Raising a lower bound a few operators at a time: one C–H σ bond and one C–N π bond of 2-azabutadiene

2-azabutadiene (C₃H₅N, SMILES C=CN=C, with its heavy atoms numbered from the left). Bond lengths in Å: N–C4 1.25; C4–H9 1.09. We keep 4 electrons in 7 localized RHF/6-31G orbitals, and freeze the other 26. Filled in the mean field: 1 = σ(C4–H9), 2 = π(N–C4). Empty: 3 = π*(N–C4), 4 = σ*(C4–H9), 5 = outer π(N–C4), 6 = outer σ(C4–H9), 7 = outer σ(N–C4–H9). Outer orbitals lie beyond the valence shells.

Let a_p and b_p remove an up and a down electron from orbital p, and E_pq = a_p†a_q + b_p†b_q. Then H = Σ h_pq E_pq + ½ Σ (pq|rs) (E_pq E_rs − δ_qr E_ps) is defined by these rounded integrals, with h_pq = h_qp and (pq|rs) = (qp|rs) = (rs|pq). Any others are set to zero. That can drop small repulsion integrals. With that and the rounding, this H is only a model of the active space. Energies are in millihartree.
h11 = −2122, h22 = −1670, h33 = −1404, h44 = −1215, h55 = −745, h66 = −672, h77 = −431, h12 = −6, h14 = −146, h15 = 23, h16 = 208, h17 = 8, h23 = 142, h24 = −1, h25 = 198, h26 = −23, h27 = 17, h34 = −8, h35 = −118, h36 = 14, h37 = −8, h45 = 13, h46 = 121, h47 = −19, h56 = 3, h57 = 54, h67 = −43
(11|11) = 693, (11|22) = 365, (11|33) = 410, (11|44) = 639, (11|55) = 397, (11|66) = 520, (11|77) = 388, (22|22) = 492, (22|33) = 500, (22|44) = 367, (22|55) = 401, (22|66) = 302, (22|77) = 311, (33|33) = 534, (33|44) = 410, (33|55) = 428, (33|66) = 323, (33|77) = 327, (44|44) = 638, (44|55) = 395, (44|66) = 495, (44|77) = 388, (55|55) = 411, (55|66) = 323, (55|77) = 306, (66|66) = 455, (66|77) = 339, (77|77) = 318
(12|12) = 17, (13|13) = 28, (14|14) = 157, (16|16) = 87, (17|17) = 29, (23|23) = 155, (25|25) = 56, (34|34) = 19, (35|35) = 73, (37|37) = 17, (45|45) = 15, (46|46) = 62, (47|47) = 58, (56|56) = 26, (57|57) = 21, (67|67) = 48
(11|15) = −17, (11|16) = −150, (11|23) = −104, (11|25) = −63, (11|35) = 76, (11|46) = 50, (11|47) = −126, (11|57) = −23, (22|14) = 75, (22|16) = −26, (22|23) = 45, (22|25) = −77, (22|35) = 20, (22|37) = −39, (22|47) = −43, (22|57) = 22, (22|67) = 43, (33|14) = 92, (33|16) = −39, (33|17) = −15, (33|23) = 22, (33|25) = −101, (33|27) = −17, (33|35) = 39, (33|37) = −44, (33|47) = −59, (33|57) = 15, (33|67) = 46, (44|15) = −15, (44|16) = −139, (44|23) = −93, (44|25) = −71, (44|35) = 80, (44|46) = 53, (44|47) = −117, (44|57) = −22, (44|67) = −23, (55|14) = 79, (55|16) = −35, (55|17) = −16, (55|23) = −54, (55|25) = −62, (55|35) = 61, (55|37) = −20, (55|47) = −59, (55|67) = 40, (66|14) = −48, (66|16) = −92, (66|17) = 24, (66|23) = −59, (66|25) = −25, (66|35) = 30, (66|46) = 57, (66|47) = −71, (66|57) = −21, (66|67) = −28, (77|16) = −41, (77|23) = −21, (77|25) = −33, (77|35) = 23, (77|47) = −31
(12|13) = −21, (12|34) = −15, (13|24) = −15, (13|34) = 20, (13|45) = 16, (13|56) = −18, (14|16) = 16, (14|17) = −46, (14|23) = −33, (14|25) = −40, (14|35) = 47, (14|46) = −68, (14|47) = −26, (14|67) = 69, (16|23) = 22, (16|25) = 20, (16|35) = −26, (16|46) = −41, (16|47) = 57, (16|67) = 19, (17|25) = 15, (17|35) = −19, (17|46) = 35, (23|27) = −16, (23|35) = −78, (23|37) = −21, (23|47) = 36, (23|57) = 35, (25|35) = −31, (25|37) = 20, (25|47) = 26, (35|47) = −36, (46|47) = −16, (46|67) = −27, (56|67) = −15

E₀ is the lowest energy of this finite-basis H for 4 electrons with total spin 0. ⟨H⟩ is linear in the moments γ_pq = ⟨E_pq⟩ and Γ(pq|rs) = ⟨E_pq E_rs⟩ − δ_qr γ_ps, the spin-free one- and two-electron reduced density matrices (RDMs). As H is real, we can take the state to be real, with γ_pq = γ_qp and Γ(pq|rs) = Γ(rs|pq) = Γ(qp|sr). Minimizing ⟨H⟩ over all values of the moments that meet a chosen set of necessary conditions is a semidefinite program, and gives a lower bound (the variational 2-RDM method, or bootstrap).

Our operators are the excitations E_pq, the triplet excitations M_pq = √6 b_p†a_q, the singlet pairs S_pq = b_q a_p + b_p a_q, the triplet pairs T_pq = √6 a_q a_p, the hole pairs S† and T†, and c_p = √2 a_p and c†. The square roots only clear fractions. Averaging a state over all directions of its spin leaves γ and Γ unchanged, so we always do so, for trial states too. Then γ and Γ determine the averages of our operators' products. Normal ordering gives
⟨E_pq†E_rs⟩ = δ_pr γ_qs + Γ(qp|rs)
⟨M_pq†M_rs⟩ = 3δ_pr γ_qs − Γ(qp|rs) − 2Γ(qs|rp)
⟨T_pq†T_rs⟩ = Γ(pr|qs) − Γ(ps|qr)

The N-representability conditions that we impose are:
- Sum rules, two for the number of electrons and one for the total spin: Σ γ_pp = 4, Σ_r Γ(pq|rr) = 3γ_pq and Σ_r Γ(pr|rq) = 0.
- Box bounds: 0 ≤ γ_pp ≤ 2, 0 ≤ Γ(pp|qq) ≤ 4, and any other γ is within ±1 and Γ within ±2.
- ⟨A†A⟩ ≥ 0 for each single operator A above.
- The square O†O has ⟨O†O⟩ ≥ 0 for every real combination O of the operators in a chosen basis, so that their moment matrix ⟨A†B⟩ is positive semidefinite. It has a block for each type of operator, and the constant 1 counts as type E. Complete blocks give the P (S, T), Q (S†, T†) and G (E, M) conditions.

This H is small enough to diagonalize, so we do that first. To make a trial state, we take the main kets of the exact lowest state, and optimize and round their amplitudes. This trial state, which we don't normalize, gives an upper bound. In its kets, pq creates the singlet pair a_p†b_q† + a_q†b_p†, and pp creates a_p†b_p†.
ψ = 500|11 22⟩ − 102|11 33⟩ − 40|22 44⟩ − 16|22 66⟩ + 12|11 26⟩ − 11|11 27⟩ − 10|11 55⟩ − 10|12 34⟩ + 9|14 25⟩ + 9|33 44⟩ − 7|11 23⟩ − 7|22 33⟩ − 6|11 24⟩ + 6|11 35⟩ − 6|16 23⟩ + 6|22 47⟩ − 5|11 25⟩ − 5|16 25⟩ − 5|17 22⟩ + 4|33 66⟩ − 3|14 22⟩ + 3|14 35⟩ − 3|16 22⟩ − 3|22 77⟩ − 2|12 37⟩ + 2|14 23⟩ − 2|15 22⟩ − 2|17 25⟩ − |16 35⟩
Its energy is U ≈ −5032.104, and its correlation energy, counted from its first ket, is 59. The orbitals hold 1.98, 1.91, 0.08, 0.02, 0.00, 0.00 and 0.00 electrons, each rounded separately. By the gap we mean U minus the lower bound, and by a gain or loss a rise or fall of the lower bound. We also solve with complete blocks beforehand, and use that bound and E₀ to judge our progress and decide when to stop.

We start from 77 operators, and add 19 by a quick search that, after each solve, takes the candidate with the highest estimated gain per operator. That gives this basis:
Complete blocks: S, S†, T†
Block T: all but T26 and T56
The bound is then −5108.9.

At each step we look for single operators or small groups that would rule out the current minimizer, and shortlist them, mainly by cheap estimates that use ψ. We try each candidate by solving again, and keep the one that raises the bound most per operator. Those that we show or work through are picked afterwards: the winner, and a sample that favours large gains and violations. Choices are made before rounding, and ties or very near ties are broken arbitrarily. Gains, losses and computed bounds follow from the rounded gaps, so a very small gain or loss shows as zero. Moments, matrix entries, weights and other diagnostics are each rounded from unrounded values, so they can disagree in the last digits, or show as zero when small. Numbers are computed in floating point unless they are called proved. Proved bounds are rounded outwards, and the windows between them come from the printed numbers, as do percentages. By the minimizer we mean the optimal moments, taken near their analytic centre if they aren't unique.

The dual solution is a certificate: it writes ⟨H⟩ as the bound plus nonnegative terms, such as weighted squares. A term's slack is its value in ψ, so the slacks add up to the gap and show where the bound, or ψ, falls short. In a tight certificate, an operator's square can therefore have a large weight only if the operator nearly annihilates ψ. A certificate's split into squares isn't unique, so squares that we quote in different places can come from different splits. If a square averages to −v at the minimizer, forcing it up to zero should raise the bound by about kv²/2, where k is its stiffness. A new operator often gains more than that, since it allows other squares too. One extra solve gives the stiffness of every square: 1/k = gᵀ(∇²Φ)⁻¹g, where g is the gradient of that average with respect to the independent moments, and Φ = −μ Σ log det is the interior-point solver's barrier, summed over the blocks and scalar inequalities, at the central path's point with μ = gap/200.

Step 1. The gap is 76.8. We try 13 candidates, and show 8.
Terms with most slack, taking at most one from each block: the square of T13† − 0.81 T12† + 0.39 T15† + 0.22 T56† + … with weight 57 has 22; the square of T45 + 0.49 T57 + 0.36 T24 − 0.33 T34 + … with weight 84 has 9; the square of S44 − 0.99 S47 − 0.82 S16 + 0.73 S66 + … with weight 71 has 7.
(a) The minimizer has Γ(23|64) = −0.19 (0.00 in ψ; coefficient 0 in ⟨H⟩), Γ(24|63) = 0.19 (0.00 in ψ; coefficient 0 in ⟨H⟩), Γ(22|66) = 0.00, Γ(26|62) = 0.00, Γ(33|44) = 0.08 and Γ(34|43) = −0.02. For O = T26 + 0.9 T34,
⟨O†O⟩ = [Γ(22|66) − Γ(26|62)] + 0.81[Γ(33|44) − Γ(34|43)] + 1.8[Γ(23|64) − Γ(24|63)] = 0.00 + 0.08 − 0.68 = −0.60, against 0.008 in ψ.
Adding T26 would give the enlarged matrix the lowest eigenvalue −0.53, whose eigenvector's square has stiffness 4.4, which suggests a gain of 0.6. It gains 6.0.
(b) The minimizer has Γ(35|46) = −0.90 (0.00 in ψ; coefficient 0 in ⟨H⟩), Γ(36|45) = 0.89 (0.00 in ψ; coefficient 0 in ⟨H⟩), Γ(55|66) = 0.00 and Γ(56|65) = 0.00. For O = T34 + T56,
⟨O†O⟩ = [Γ(33|44) − Γ(34|43)] + [Γ(55|66) − Γ(56|65)] + 2[Γ(35|46) − Γ(36|45)] = 0.10 + 0.00 − 3.58 = −3.48, against less than 0.01 in ψ.
Adding T56 would give eigenvalue −2.0 and stiffness 1.4, so we expect 2.8. It gains 24.6.
(c) The minimizer has Γ(16|35) = 0.37 (0.00 in ψ; coefficient −52 in ⟨H⟩, counting every term with this moment), γ33 = 0.11, γ55 = 0.02, Γ(11|55) = 0.00, Γ(15|36) = −0.36, Γ(15|51) = 0.00, Γ(33|66) = 0.03 and Γ(36|63) = −0.01. For O = M15 + 0.7 M63,
⟨O†O⟩ = [3γ55 − 2Γ(11|55) − Γ(15|51)] + 0.49[3γ33 − 2Γ(33|66) − Γ(36|63)] − 1.4[Γ(15|36) + 2Γ(16|35)] = 0.06 + 0.14 − 0.53 = −0.33, against 0.12 in ψ.
Adding M15 and M63 would give eigenvalue −0.23 and stiffness 140, so we expect 3.7. They gain 4.0.
Gains from other candidates: E15 and E63 → 6.6; E16 and E25 → 2.3; E16 and E53 → 6.7; E35 and E64 → 0.6; M16 and M53 → 2.8.
We keep T56, which takes a triplet pair from outer π(N–C4) and outer σ(C4–H9). Since T56 takes an electron from the nearly empty outer π(N–C4), it nearly annihilates ψ, and its square averages to only 0.0006 there. The new certificate has T56 in the square of T56 + 0.08 T36 + 0.05 T13 − 0.04 T12 + …, with weight 255, and its cross terms with T56 supply −25 of the coefficient −52 of Γ(16|35) in ⟨H⟩.

Step 2. The gap is 52.2. We try 14 candidates, and show 8.
Slack in each block or other part of the certificate, leaving out any that rounds to zero: single operators 1, S 14, S† 12, T 16, T† 9.
Terms with most slack: the square of T45 + 0.46 T36 + 0.42 T56 + 0.4 T57 + … with weight 109 has 13; the square of T15† − T12† + 0.76 T13† − 0.35 T26† + … with weight 23 has 6.
The off-diagonal moments that lower the minimizer's energy most, relative to ψ, are Γ(14|23) = 0.47 (0.05 in ψ; coefficient −66 in ⟨H⟩), Γ(14|14) = −0.31 (−0.16 in ψ; coefficient 157 in ⟨H⟩) and Γ(14|25) = 0.29 (0.07 in ψ; coefficient −80 in ⟨H⟩).
The minimizer has Γ(25|67) = −0.167 (0.00 in ψ; coefficient 0 in ⟨H⟩), γ66 = 0.02, γ77 = 0.004, Γ(22|77) = 0.00, Γ(27|65) = 0.17, Γ(27|72) = 0.00, Γ(55|66) = 0.01 and Γ(56|65) = 0.00. For O = M27 − 0.9 M56,
⟨O†O⟩ = [3γ77 − 2Γ(22|77) − Γ(27|72)] + 0.81[3γ66 − 2Γ(55|66) − Γ(56|65)] + 1.8[2Γ(25|67) + Γ(27|65)] = 0.01 + 0.03 − 0.30 = −0.26, against 0.010 in ψ.
Adding M27 and M56 would give eigenvalue −0.15 and stiffness 11, so we expect 0.1. They gain 0.1.
Other candidates:
add | lowest eigenvector of the enlarged matrix | eigenvalue −v | eigenvector's square in ψ | k | kv²/2 | gain
E12, E65 | 0.7 E12 − 0.7 E65 | −0.060 | 0.013 | 270 | 0.5 | 0.6
E16, E25 | 0.7 E16 + 0.7 E25 | −0.055 | 0.0061 | 280 | 0.4 | 0.5
E16, E32 | E16 + 0.2 E32 | −0.034 | 0.037 | 3200 | 1.8 | 3.1
E25, E41 | E25 − 0.1 E41 | −0.025 | 0.027 | 3800 | 1.2 | 1.9
E25, E76 | 0.7 E76 + 0.7 E25 | −0.15 | 0.005 | 11 | 0.1 | 0.1
E27, E56 | 0.7 E27 − 0.7 E56 | −0.16 | 0.003 | 11 | 0.1 | 0.1
T26 | 0.7 T26 + 0.4 T57 − 0.4 T34 + 0.3 T45 + … | −0.61 | 0.023 | 3.8 | 0.7 | 5.1
We keep T26, which takes a triplet pair from π(N–C4) and outer σ(C4–H9). Since T26 takes an electron from the nearly empty outer σ(C4–H9), it nearly annihilates ψ, and its square averages to only 0.0074 there. The new certificate has T26 in the square of T26 − 0.36 T24 + 0.22 T56 − 0.1 T15 + …, with weight 97, and its cross terms with T26 supply 20 of the coefficient 40 of Γ(16|52) in ⟨H⟩.

Step 3. The gap is 47.1. We try 13 candidates, and show 6.
The minimizer has Γ(14|23) = 0.43 (0.05 in ψ; coefficient −66 in ⟨H⟩), γ22 = 1.89, γ33 = 0.09, γ44 = 0.04, Γ(14|32) = 0.02, Γ(14|41) = 0.00, Γ(23|23) = −0.42 and Γ(23|32) = 0.00. For O = E14 − 0.8 E23 − 0.4 E32,
⟨O†O⟩ = [γ44 + Γ(14|41)] + 0.64[γ33 + Γ(23|32)] + 0.16[γ22 + Γ(23|32)] − 1.6Γ(14|32) − 0.8Γ(14|23) + 0.64Γ(23|23) = 0.04 + 0.06 + 0.30 − 0.03 − 0.34 − 0.27 = −0.24, against 0.11 in ψ.
Adding E14, E23 and E32 would give eigenvalue −0.13 and stiffness 660, so we expect 5.6. They gain 5.2.
Other candidates:
add | eigenvector | −v | in ψ | k | kv²/2 | gain
E14, E32 | E14 − 0.2 E32 | −0.051 | 0.083 | 1100 | 1.4 | 1.6
E14, E32, E52 | E14 − 0.2 E32 − 0.1 E52 | −0.094 | 0.10 | 1200 | 5.3 | 6.9
E25, E41 | E25 − 0.2 E41 | −0.029 | 0.030 | 4100 | 1.7 | 2.7
E35, E46 | 0.7 E46 + 0.7 E35 | −0.0080 | 0.0030 | 16000 | 0.5 | 1.1
M44, M47 | 0.7 M47 − 0.7 M44 | −0.0070 | 0.0059 | 4300 | 0.1 | 0.3
We keep E14, E32 and E52.

Step 4. The gap is 40.2. We try 30 candidates, and show 10.
(a) The minimizer has Γ(14|32) = 0.069 (−0.01 in ψ; coefficient −66 in ⟨H⟩), Γ(14|23) = 0.19 (0.05 in ψ; coefficient −66 in ⟨H⟩), γ22 = 1.89, γ33 = 0.10, γ44 = 0.04, Γ(14|41) = 0.00, Γ(23|23) = −0.42 and Γ(23|32) = 0.00. For O = E23 − 0.9 E14 + 0.3 E32,
⟨O†O⟩ = [γ33 + Γ(23|32)] + 0.81[γ44 + Γ(14|41)] + 0.09[γ22 + Γ(23|32)] − 1.8Γ(14|32) + 0.6Γ(23|23) − 0.54Γ(14|23) = 0.100 + 0.032 + 0.170 − 0.124 − 0.252 − 0.103 = −0.177, against 0.032 in ψ.
Adding E23 would give eigenvalue −0.10 and stiffness 770, so we expect 3.9. It gains 3.6.
(b) The minimizer has Γ(14|25) = 0.21 (0.07 in ψ; coefficient −80 in ⟨H⟩) and Γ(14|23) = 0.19 (0.05 in ψ; coefficient −66 in ⟨H⟩). For A = E14, B = E32, C = E41 and D = E52,
⟨A†A⟩ = γ44 + Γ(14|41) = 0.042
⟨A†B⟩ = Γ(14|23) = 0.19, ⟨B†B⟩ = γ22 + Γ(23|32) = 1.89
⟨A†C⟩ = Γ(14|14) = −0.28, ⟨B†C⟩ = Γ(14|32) = 0.07, ⟨C†C⟩ = γ11 + Γ(14|41) = 1.94
⟨A†D⟩ = Γ(14|25) = 0.21, ⟨B†D⟩ = Γ(23|52) = 0.00, ⟨C†D⟩ = Γ(14|52) = 0.00, ⟨D†D⟩ = γ22 + Γ(25|52) = 1.89
So O = A − 0.1B + 0.1C − 0.1D has ⟨O†O⟩ = −0.038, against 0.020 in ψ.
Adding E41 would give eigenvalue −0.041 and stiffness 10000, so we expect 8.4. It gains 9.1.
Gains from other candidates: E16, E23 and E41 → 18.8; E16, E23 and E61 → 14.2; E23 and E41 → 11.9; E25 → 1.0; E33 → 0.3; E47 → 0.6; E53 → 0.5; M33 and M44 → 0.7.
We keep E41, which moves an electron from σ(C4–H9) to σ*(C4–H9). To see why E14 and E41 go together, note that E14|22 44⟩ = E41|11 22⟩. These kets have amplitudes −40 and 500 in ψ, so they cancel in E14 + 0.08 E41. Its square averages to 0.0047 in ψ, against 0.017 for E14 alone. The new certificate has E41 in the square of E14 + 0.11 E41 − 0.08 E52 − 0.06 E32, with weight 336, and its cross terms with E41 supply 72 of the coefficient 157 of Γ(14|14) in ⟨H⟩.

Step 5. The gap is 31.1. We try 30 candidates, and show 7.
Terms with most slack: the square of T36 + 0.85 T56 + 0.75 T57 + 0.62 T45 + … with weight 63 has 6; the square of S47 − 0.87 S66 + 0.57 S16 + 0.48 S24 + … with weight 68 has 2.9.
(a) The minimizer has Γ(16|23) = −0.26 (−0.05 in ψ; coefficient 44 in ⟨H⟩), γ22 = 1.89, γ66 = 0.015, Γ(16|61) = −0.001 and Γ(23|32) = 0.00. For O = E16 + 0.1 E32,
⟨O†O⟩ = [γ66 + Γ(16|61)] + 0.01[γ22 + Γ(23|32)] + 0.2Γ(16|23) = 0.014 + 0.019 − 0.052 = −0.019, against 0.014 in ψ.
Adding E16 would give eigenvalue −0.040 and stiffness 3400, so we expect 2.7. It gains 4.6.
(b) The minimizer has Γ(16|23) = −0.26 (−0.05 in ψ; coefficient 44 in ⟨H⟩). For A = E16, B = E23, C = E32 and D = E61,
⟨A†A⟩ = γ66 + Γ(16|61) = 0.01
⟨A†B⟩ = Γ(16|32) = −0.02, ⟨B†B⟩ = γ33 + Γ(23|32) = 0.10
⟨A†C⟩ = Γ(16|23) = −0.26, ⟨B†C⟩ = Γ(23|23) = −0.42, ⟨C†C⟩ = γ22 + Γ(23|32) = 1.89
⟨A†D⟩ = Γ(16|16) = −0.16, ⟨B†D⟩ = Γ(16|23) = −0.26, ⟨C†D⟩ = Γ(16|32) = −0.02, ⟨D†D⟩ = γ11 + Γ(16|61) = 1.95
So O = A + B + 0.3C + 0.2D has ⟨O†O⟩ = −0.26, against 0.057 in ψ.
Adding E16, E23 and E61 would give eigenvalue −0.17 and stiffness 550, so we expect 7.9. They gain 11.8, and separately they gain 4.6, 2.8 and 0.0.
Gains from other candidates: E11 → 0.6; E23 → 2.8; E25 → 3.0; E53 → 0.7; M14, M23 and M32 → 1.6.
We keep E16, which moves an electron from outer σ(C4–H9) to σ(C4–H9).

Step 6. The gap is 26.49. We try 29 candidates, and show 7.
(a) The minimizer has Γ(12|34) = −0.05 (0.02 in ψ; coefficient −30 in ⟨H⟩) and Γ(13|24) = 0.14 (0.03 in ψ; coefficient −30 in ⟨H⟩). For A = M23, B = M14 and C = M32,
⟨A†A⟩ = 3γ33 − 2Γ(22|33) − Γ(23|32) = 0.29
⟨A†B⟩ = −2Γ(12|34) − Γ(14|32) = 0.03, ⟨B†B⟩ = 3γ44 − 2Γ(11|44) − Γ(14|41) = 0.08
⟨A†C⟩ = −3Γ(23|23) = 1.30, ⟨B†C⟩ = −2Γ(13|24) − Γ(14|23) = −0.36, ⟨C†C⟩ = 3γ22 − 2Γ(22|33) − Γ(23|32) = 5.65
So O = A − 0.8B − 0.3C has ⟨O†O⟩ = −0.15, against 0.080 in ψ.
Adding M14, M23 and M32 would give eigenvalue −0.088 and stiffness 250, so we expect 1.0. They gain 1.77.
(b) The minimizer has Γ(16|32) = −0.038 (0.01 in ψ; coefficient 44 in ⟨H⟩), Γ(16|23) = −0.14 (−0.05 in ψ; coefficient 44 in ⟨H⟩), γ22 = 1.89, γ33 = 0.10, γ66 = 0.01, Γ(16|61) = 0.00, Γ(23|23) = −0.43 and Γ(23|32) = 0.00. For O = E16 + E23 + 0.3 E32,
⟨O†O⟩ = [γ66 + Γ(16|61)] + [γ33 + Γ(23|32)] + 0.09[γ22 + Γ(23|32)] + 2Γ(16|32) + 0.6Γ(16|23) + 0.6Γ(23|23) = 0.010 + 0.100 + 0.170 − 0.076 − 0.084 − 0.258 = −0.138, against 0.020 in ψ.
Adding E23 would give eigenvalue −0.11 and stiffness 740, so we expect 4.5. It gains 5.10.
Gains from other candidates: E11 → 0.38; E13 → 0.02; E25 → 3.62; E61 → 2.33; M33 and M44 → 0.83.
We keep E23, which moves an electron from π*(N–C4) to π(N–C4). The new certificate has E23 in the square of E16 − 0.42 E14 + 0.18 E23 + 0.11 E32 + …, with weight 183, and its cross terms with E23 supply −28 of the coefficient −66 of Γ(14|32) in ⟨H⟩.

Step 7. The gap is 21.39. We try 29 candidates, and show 8.
Slack by part: single operators 0.5, E 3.2, S 8.3, S† 3.6, T 5.8.
Terms with most slack: the square of T45 + 0.97 T57 + 0.38 T56 − 0.25 T15 + … with weight 80 has 2.8; the square of E14 − 0.75 E16 − 0.12 E23 − 0.11 E52 + … with weight 211 has 2.6; the square of S24 − 0.87 S34 − 0.77 S27 − 0.65 S15 + … with weight 63 has 2.1.
Off the diagonal, the energy is lowered most by Γ(14|22) = −0.14 (−0.02 in ψ; coefficient 150 in ⟨H⟩), Γ(11|16) = 0.016 (−0.010 in ψ; coefficient −300 in ⟨H⟩), γ23 = −0.047 (−0.021 in ψ; coefficient 284 in ⟨H⟩) and Γ(14|25) = 0.16 (0.07 in ψ; coefficient −80 in ⟨H⟩).
add | eigenvector | −v | in ψ | k | kv²/2 | gain
E13 | 0.6 E14 − 0.5 E16 − 0.5 E13 − 0.4 E23 + … | −0.0029 | 0.0060 | 3800 | 0.02 | 0.06
E25 | 0.8 E25 − 0.6 E14 − 0.1 E41 + 0.1 E52 + … | −0.036 | 0.015 | 5100 | 3.3 | 5.30
E46 | 0.8 E23 − 0.6 E46 − 0.2 E14 + 0.2 E32 + … | −0.0073 | 0.0033 | 7900 | 0.21 | 0.22
E53 | 0.9 E14 − 0.3 E16 + 0.2 E53 + 0.09 E41 + … | −0.0038 | 0.0078 | 14000 | 0.10 | 0.44
E61 | 0.8 E16 + 0.6 E23 + 0.2 E32 + 0.08 E61 + … | −0.013 | 0.0072 | 20000 | 1.7 | 2.09
M14, M23, M32 | 0.8 M23 − 0.6 M14 − 0.2 M32 | −0.044 | 0.028 | 310 | 0.30 | 0.58
M14, M33 | 0.9 M33 − 0.5 M14 | −0.036 | 0.016 | 580 | 0.38 | 0.49
M14, M33, M41 | 0.7 M33 − 0.7 M14 + 0.06 M41 | −0.051 | 0.0057 | 530 | 0.69 | 0.59
We keep E25, which moves an electron from outer π(N–C4) to π(N–C4).

Step 8. The gap is 16.09. We try 31 candidates, and show 7.
add | eigenvector | −v | in ψ | k | kv²/2 | gain
E15 | 0.7 E16 + 0.4 E23 − 0.3 E15 − 0.3 E14 + … | −0.0014 | 0.0056 | 7300 | 0.01 | 0.05
E22 | 0.8 E23 + 0.4 E25 + 0.4 E16 + 0.03 E22 + … | −0.0038 | 0.0051 | 15000 | 0.11 | 0.23
E33 | 0.8 E14 + 0.4 E23 − 0.3 E25 − 0.1 E33 + … | −0.0026 | 0.0044 | 16000 | 0.05 | 0.15
E61 | 0.7 E16 + 0.5 E23 + 0.4 E25 + 0.08 E61 + … | −0.014 | 0.0066 | 22000 | 2.2 | 2.43
E62 | 0.9 E14 − 0.4 E25 + 0.3 E23 − 0.03 E62 + … | −0.0018 | 0.0040 | 20000 | 0.03 | 0.12
M11, M14, M33 | 0.7 M33 − 0.6 M11 − 0.3 M14 | −0.042 | 0.013 | 1100 | 1.0 | 1.63
M11, M33 | 0.7 M11 − 0.7 M33 | −0.033 | 0.011 | 1200 | 0.65 | 1.20
We keep E61, which moves an electron from σ(C4–H9) to outer σ(C4–H9). Note that E16|22 66⟩ = E61|11 22⟩. These kets have amplitudes −16 and 500 in ψ, so they cancel in E16 + 0.032 E61. Its square averages to 0.0020 in ψ, against 0.0041 for E16 alone. The new certificate has E61 in the square of E16 + 0.3 E25 + 0.28 E23 + 0.06 E61 + …, with weight 299, and its cross terms with E61 supply 33 of the coefficient 87 of Γ(16|16) in ⟨H⟩.

Step 9. The gap is 13.66. We try 29 candidates, and show 7.
Off the diagonal, the energy is lowered most by γ16 = −0.040 (−0.010 in ψ; coefficient 416 in ⟨H⟩), γ23 = −0.045 (−0.021 in ψ; coefficient 284 in ⟨H⟩), Γ(14|14) = −0.20 (−0.16 in ψ; coefficient 157 in ⟨H⟩) and γ25 = −0.035 (−0.018 in ψ; coefficient 396 in ⟨H⟩).
add | eigenvector | −v | in ψ | k | kv²/2 | gain
1 | 0.7 E23 + 0.5 E16 + 0.5 E25 + 0.08 + … | −0.0063 | 0.0044 | 17000 | 0.34 | 0.66
E17 | 0.8 E17 + 0.4 E25 − 0.4 E14 − 0.2 E23 + … | −0.012 | 0.0047 | 6700 | 0.48 | 1.59
E27 | 0.6 E27 − 0.5 E23 + 0.4 E14 − 0.3 E25 + … | −0.0074 | 0.0030 | 7400 | 0.20 | 0.50
E35 | 0.8 E14 + 0.6 E35 − 0.1 E16 − 0.1 E25 + … | −0.0069 | 0.0023 | 13000 | 0.31 | 0.81
E42 | E16 + 0.1 E23 + 0.09 E14 + 0.03 E42 + … | −0.0017 | 0.0023 | 42000 | 0.06 | 0.14
E71 | 0.8 E25 − 0.5 E14 − 0.3 E23 + 0.05 E71 + … | −0.0057 | 0.0048 | 23000 | 0.37 | 0.90
M11, M33 | 0.7 M11 − 0.7 M33 | −0.029 | 0.011 | 1300 | 0.55 | 1.09
We keep E17, which moves an electron from outer σ(N–C4–H9) to σ(C4–H9). The new certificate has E17 in the square of E14 − 0.78 E17 − 0.47 E25 − 0.06 E52 + …, with weight 217, and its cross terms with E17 supply 20 of the coefficient 30 of Γ(17|25) in ⟨H⟩.

Step 10. The gap is 12.07. We try 30 candidates, and show 11.
Slack by part: single operators 0.3, E 1.4, S 4.2, S† 3.0, T 3.2.
Terms with most slack: the square of S13† − 0.65 S12† − 0.14 S11† + 0.13 S23† + … with weight 64 has 1.5; the square of T45 + 0.77 T57 + 0.73 T56 − 0.62 T15 + … with weight 49 has 1.2; the square of S34 − 0.56 S24 − 0.44 S26 + 0.33 S27 + … with weight 77 has 1.1.
(a) The minimizer has Γ(13|31) = −0.091 (−0.081 in ψ; coefficient 28 in ⟨H⟩), γ11 = 1.969 (1.980 in ψ), Γ(33|33) = 0.090 (0.080 in ψ), γ33 = 0.091, Γ(11|11) = 1.969 and Γ(11|33) = 0.153. For O = M11 − M33,
⟨O†O⟩ = [3γ11 − 3Γ(11|11)] + [3γ33 − 3Γ(33|33)] + 2[Γ(11|33) + 2Γ(13|31)] = 0.000 + 0.003 − 0.058 = −0.055, against 0.022 in ψ.
Adding M11 and M33 would give eigenvalue −0.027 and stiffness 1300, so we expect 0.47. They gain 0.99.
(b) The minimizer has Γ(14|35) = −0.025 (−0.006 in ψ; coefficient 94 in ⟨H⟩) and Γ(14|14) = −0.20 (−0.16 in ψ; coefficient 157 in ⟨H⟩). For A = E14, B = E53, C = E41 and D = E32,
⟨A†A⟩ = γ44 + Γ(14|41) = 0.0257
⟨A†B⟩ = Γ(14|35) = −0.0247, ⟨B†B⟩ = γ33 + Γ(35|53) = 0.091
⟨A†C⟩ = Γ(14|14) = −0.198, ⟨B†C⟩ = Γ(14|53) = −0.009, ⟨C†C⟩ = γ11 + Γ(14|41) = 1.97
⟨A†D⟩ = Γ(14|23) = 0.078, ⟨B†D⟩ = Γ(23|53) = 0.01, ⟨C†D⟩ = Γ(14|32) = −0.02, ⟨D†D⟩ = γ22 + Γ(23|32) = 1.90
So O = A + 0.3B + 0.1C − 0.04D has ⟨O†O⟩ = −0.0047, against 0.0084 in ψ.
Adding E53 would give eigenvalue −0.0076 and stiffness 14000, so we expect 0.40. It gains 1.22.
(c) The minimizer has Γ(13|31) = −0.091 (−0.081 in ψ; coefficient 28 in ⟨H⟩). For A = E13 and B = E17,
⟨A†A⟩ = γ33 + Γ(13|31) = 0
⟨A†B⟩ = γ37 + Γ(13|71) = 0.0017, ⟨B†B⟩ = γ77 + Γ(17|71) = 0.0021
So O = A − 0.6B has ⟨O†O⟩ = −0.0013, against 0.0023 in ψ.
Adding E13 would give eigenvalue −0.0024 and stiffness 4100, so we expect 0.01. It gains 0.04.
Gains from other candidates: the constant → 0.72; E12, E13 and E43 → 0.73; E35 → 1.20; E62 → 0.23; E64 → 0.05; E66 → 0.16; E72 → 0.15; M11, M14 and M33 → 1.30.
We keep E53, which moves an electron from π*(N–C4) to outer π(N–C4).

Step 11. The gap is 10.85. We try 30 candidates, and show 6.
add | eigenvector | −v | in ψ | k | kv²/2 | gain
1 | 0.6 E25 + 0.6 E23 + 0.4 E16 + 0.08 + … | −0.0068 | 0.0046 | 18000 | 0.42 | 0.77
E15 | 0.7 E16 − 0.6 E15 + 0.3 E23 − 0.2 E17 + … | −0.0022 | 0.00084 | 5400 | 0.01 | 0.13
E22 | 0.6 E23 + 0.6 E25 + 0.5 E16 + 0.05 E22 + … | −0.0084 | 0.0051 | 15000 | 0.53 | 0.94
E76 | 0.7 E14 − 0.4 E25 + 0.4 E76 − 0.3 E17 + … | −0.0013 | 0.0023 | 120000 | 0.10 | 0.35
M11, M33 | 0.7 M11 − 0.7 M33 | −0.027 | 0.011 | 1500 | 0.55 | 0.83
M11, M33, M44 | 0.7 M33 − 0.6 M11 + 0.4 M44 | −0.034 | 0.010 | 1600 | 0.92 | 1.08
We keep E22, which counts the electrons in π(N–C4).

Step 12. The gap is 9.91. We try 30 candidates, and show 8.
(a) The minimizer has Γ(14|53) = −0.008 (−0.001 in ψ; coefficient 94 in ⟨H⟩) and Γ(14|14) = −0.19 (−0.16 in ψ; coefficient 157 in ⟨H⟩). For A = E35, B = E14 and C = E41,
⟨A†A⟩ = γ55 + Γ(35|53) = 0.0048
⟨A†B⟩ = Γ(14|53) = −0.0083, ⟨B†B⟩ = γ44 + Γ(14|41) = 0.025
⟨A†C⟩ = Γ(14|35) = −0.009, ⟨B†C⟩ = Γ(14|14) = −0.193, ⟨C†C⟩ = γ11 + Γ(14|41) = 1.97
So O = A + 0.9B + 0.1C has ⟨O†O⟩ = −0.0067, against 0.0067 in ψ.
Adding E35 would give eigenvalue −0.0061 and stiffness 22000, so we expect 0.41. It gains 0.75.
(b) The minimizer has Γ(11|33) = 0.143 (0.161 in ψ), γ11 = 1.970 (1.980 in ψ), Γ(13|31) = −0.086 (−0.081 in ψ; coefficient 28 in ⟨H⟩), γ33 = 0.086, Γ(11|11) = 1.970 and Γ(33|33) = 0.084. For O = M11 − 0.9 M33,
⟨O†O⟩ = [3γ11 − 3Γ(11|11)] + 0.81[3γ33 − 3Γ(33|33)] + 1.8[Γ(11|33) + 2Γ(13|31)] = 0.000 + 0.005 − 0.052 = −0.047, against 0.020 in ψ.
Adding M11 and M33 would give eigenvalue −0.026 and stiffness 1500, so we expect 0.51. They gain 0.81.
(c) The minimizer has Γ(11|33) = 0.143 (0.161 in ψ) and Γ(33|44) = 0.027 (0.003 in ψ). For A = M33, B = M11 and C = M44,
⟨A†A⟩ = 3γ33 − 3Γ(33|33) = 0.006
⟨A†B⟩ = −Γ(11|33) − 2Γ(13|31) = 0.029, ⟨B†B⟩ = 3γ11 − 3Γ(11|11) = 0.00
⟨A†C⟩ = −Γ(33|44) − 2Γ(34|43) = −0.030, ⟨B†C⟩ = −Γ(11|44) − 2Γ(14|41) = 0.00, ⟨C†C⟩ = 3γ44 − 3Γ(44|44) = 0.02
So O = A − 0.8B + 0.5C has ⟨O†O⟩ = −0.065, against 0.019 in ψ.
Adding M11, M33 and M44 would give eigenvalue −0.034 and stiffness 1700, so we expect 1.0. They gain 1.18.
Gains from other candidates: E11 → 0.37; E24 → 0.13; E46 → 0.19; E62 → 0.21; E71 → 0.50.
We keep E35, which moves an electron from outer π(N–C4) to π*(N–C4). The new certificate has E35 in the square of E25 − 0.92 E14 + 0.61 E17 + 0.44 E23 − 0.35 E35 + …, with weight 172, and its cross terms with E35 supply −53 of the coefficient −156 of Γ(23|53) in ⟨H⟩.

Step 13. The gap is 9.16. We try 29 candidates.
Off the diagonal, the energy is lowered most by Γ(14|14) = −0.192 (−0.158 in ψ; coefficient 157 in ⟨H⟩), Γ(11|16) = 0.005 (−0.010 in ψ; coefficient −300 in ⟨H⟩) and Γ(13|24) = 0.15 (0.03 in ψ; coefficient −30 in ⟨H⟩).
As a check, we then solve for each operator not yet in block E, with these gains: the constant → 0.20; E11 → 0.29; E12 → 0.02; E13 → 0.09; E15 → 0.11; E21 → 0.02; E24 → 0.15; E26 → 0.25; E27 → 0.14; E31 → 0.01; E33 → 0.10; E34 → 0.01; E36 → 0.03; E37 → 0.01; E42 → 0.21; E43 → 0.02; E44 → 0.03; E45 → 0.08; E46 → 0.18; E47 → 0.22; E51 → 0.00; E54 → 0.00; E55 → 0.04; E56 → 0.01; E57 → 0.01; E62 → 0.23; E63 → 0.04; E64 → 0.06; E65 → 0.03; E66 → 0.22; E67 → 0.21; E71 → 0.45; E72 → 0.10; E73 → 0.01; E74 → 0.09; E75 → 0.01; E76 → 0.16; E77 → 0.04.
The best of these is also the best of our candidates. We keep E71, which moves an electron from σ(C4–H9) to outer σ(N–C4–H9).

Step 14. The gap is 8.71. We try 29 candidates, and show 12.
Terms with most slack: the square of S13† − 0.81 S12† + 0.09 S34† + 0.09 S23† + … with weight 68 has 1.7; the square of S34 + 0.46 S27 − 0.45 S24 − 0.29 S37 + … with weight 58 has 0.9.
(a) The minimizer has Γ(33|44) = 0.026 (0.003 in ψ), Γ(44|44) = 0.020 (0.013 in ψ), Γ(33|33) = 0.084 (0.080 in ψ), γ33 = 0.086, γ44 = 0.026 and Γ(34|43) = 0.002. For O = M33 + 0.8 M44,
⟨O†O⟩ = [3γ33 − 3Γ(33|33)] + 0.64[3γ44 − 3Γ(44|44)] − 1.6[Γ(33|44) + 2Γ(34|43)] = 0.006 + 0.012 − 0.048 = −0.030, against 0.0085 in ψ.
Adding M33 and M44 would give eigenvalue −0.018 and stiffness 3700, so we expect 0.60. They gain 0.79.
(b) The minimizer has Γ(13|24) = 0.153 (0.03 in ψ; coefficient −30 in ⟨H⟩), γ22 = 1.90, Γ(13|31) = −0.086 and Γ(24|42) = −0.02. For O = E13 − 0.1 E42,
⟨O†O⟩ = [γ33 + Γ(13|31)] + 0.01[γ22 + Γ(24|42)] − 0.2Γ(13|24) = 0.0000 + 0.0188 − 0.0306 = −0.0118, against 0.015 in ψ.
Adding E13 and E42 would give eigenvalue −0.013 and stiffness 5100, so we expect 0.43. They gain 0.67, and separately they gain 0.10 and 0.21.
(c) The minimizer has γ36 = −0.0041 (−0.0006 in ψ; coefficient 28 in ⟨H⟩) and Γ(13|31) = −0.086 (−0.081 in ψ; coefficient 28 in ⟨H⟩). For A = E13, B = E16 and C = E61,
⟨A†A⟩ = γ33 + Γ(13|31) = 0
⟨A†B⟩ = γ36 + Γ(13|61) = −0.0033, ⟨B†B⟩ = γ66 + Γ(16|61) = 0.0063
⟨A†C⟩ = Γ(13|16) = −0.001, ⟨B†C⟩ = Γ(16|16) = −0.08, ⟨C†C⟩ = γ11 + Γ(16|61) = 1.97
So O = A + 0.7B + 0.03C has ⟨O†O⟩ = −0.0032, against 0.0031 in ψ.
Adding E13 would give eigenvalue −0.0039 and stiffness 5100, so we expect 0.04. It gains 0.10.
Gains from other candidates: the constant → 0.24; E11 → 0.34; E13, E31 and E42 → 0.82; E15 → 0.12; E26 → 0.25; E33 → 0.13; E42 → 0.21; E62 → 0.23; M11 and M33 → 0.74.
We keep M33 and M44.

With 17 operators added, the bound is −5040.02 and the gap is 7.92. We stop here to keep the program small.

To judge what completing one block would gain, we can add up kv²/2 over the negative eigenvectors that it would have at the last minimizer:
block | lowest eigenvalue | Σ kv²/2 | gain
E | −0.014 | 1.1 | 2.60
M | −0.074 | 1.4 | 3.21
Completing every block, which gives all of P, Q and G, would leave a gap of 2.866. Adding the T1 and T2 conditions as well, ⟨O†O + OO†⟩ ≥ 0 for every cubic O, would leave 0.538.

To see which of the first 13 choices still matter, we take each out of the final basis in turn:
operators | gain when added | loss if removed now
T56 | 24.6 | 3.37
T26 | 5.1 | 3.78
E14, E32, E52 | 6.9 | 21.97
E41 | 9.1 | 13.32
E16 | 4.6 | 5.13
E23 | 5.10 | 7.07
E25 | 5.30 | 6.49
E61 | 2.43 | 3.25
E17 | 1.59 | 1.93
E53 | 1.22 | 1.09
E22 | 0.94 | 1.03
E35 | 0.75 | 0.82
E71 | 0.45 | 0.42

Call an orbital full if it holds over 1.5 electrons in ψ, empty if under 0.5, and otherwise half-full. This is what the bound loses when a whole class of operators is taken out of the basis, leaving aside the constant and any linear operators:
block | takes electrons from | puts them into | operators | loss
E | empty | full | 5 | 39.2
E | full | full | 1 | 1.03
E | full | empty | 5 | 39.1
E | empty | empty | 2 | 2.21
M | empty | empty | 2 | 0.79
S | full, full | – | 3 | 17.57
S | empty, full | – | 10 | 503
S | empty, empty | – | 15 | 1352
S† | – | full, full | 3 | 114.6
S† | – | empty, full | 10 | 82.5
S† | – | empty, empty | 15 | 10.95
T | full, full | – | 1 | 2.04
T | empty, full | – | 10 | 609
T | empty, empty | – | 10 | 1186
T† | – | full, full | 1 | 0.00
T† | – | empty, full | 10 | 0.00
T† | – | empty, empty | 10 | 0.00

The sum-of-squares certificate for the conditions that we chose, rounded to rational numbers and verified in exact arithmetic, proves E₀ ≥ −5040.03. These are some of its main squares:
weight | operator | slack
413 | E16 + 0.13 E25 + 0.11 E17 + 0.09 E14 + … | 0.1
291 | E14 − 0.65 E17 − 0.5 E25 + 0.16 E35 + … | 0.4
162 | E25 − 0.22 E35 + 0.21 E23 − 0.11 E17 + … | 0.1
107 | S11† − 0.43 S16† − 0.32 S14† − 0.11 S23† + … | 0.8
77 | S22† + 0.6 S23† + 0.19 S33† − 0.05 S25† + … | 0.3
52 | E17 − 0.76 E23 − 0.18 E32 + … | 0.1
Note that S22†|11 33⟩ = S33†|11 22⟩. These kets have amplitudes −102 and 500 in ψ, so they cancel in S22† + 0.2 S33†. Its square averages to 0.0041 in ψ, against 0.16 for S22† alone.

With the trial state, we have proved −5040.03 ≤ E₀ ≤ −5032.10, a window of 7.93, or 13% of ψ's correlation energy. Our earlier diagonalization gave E₀ ≈ −5032.63, so the lower bound is off by 7.40 and the upper by 0.53.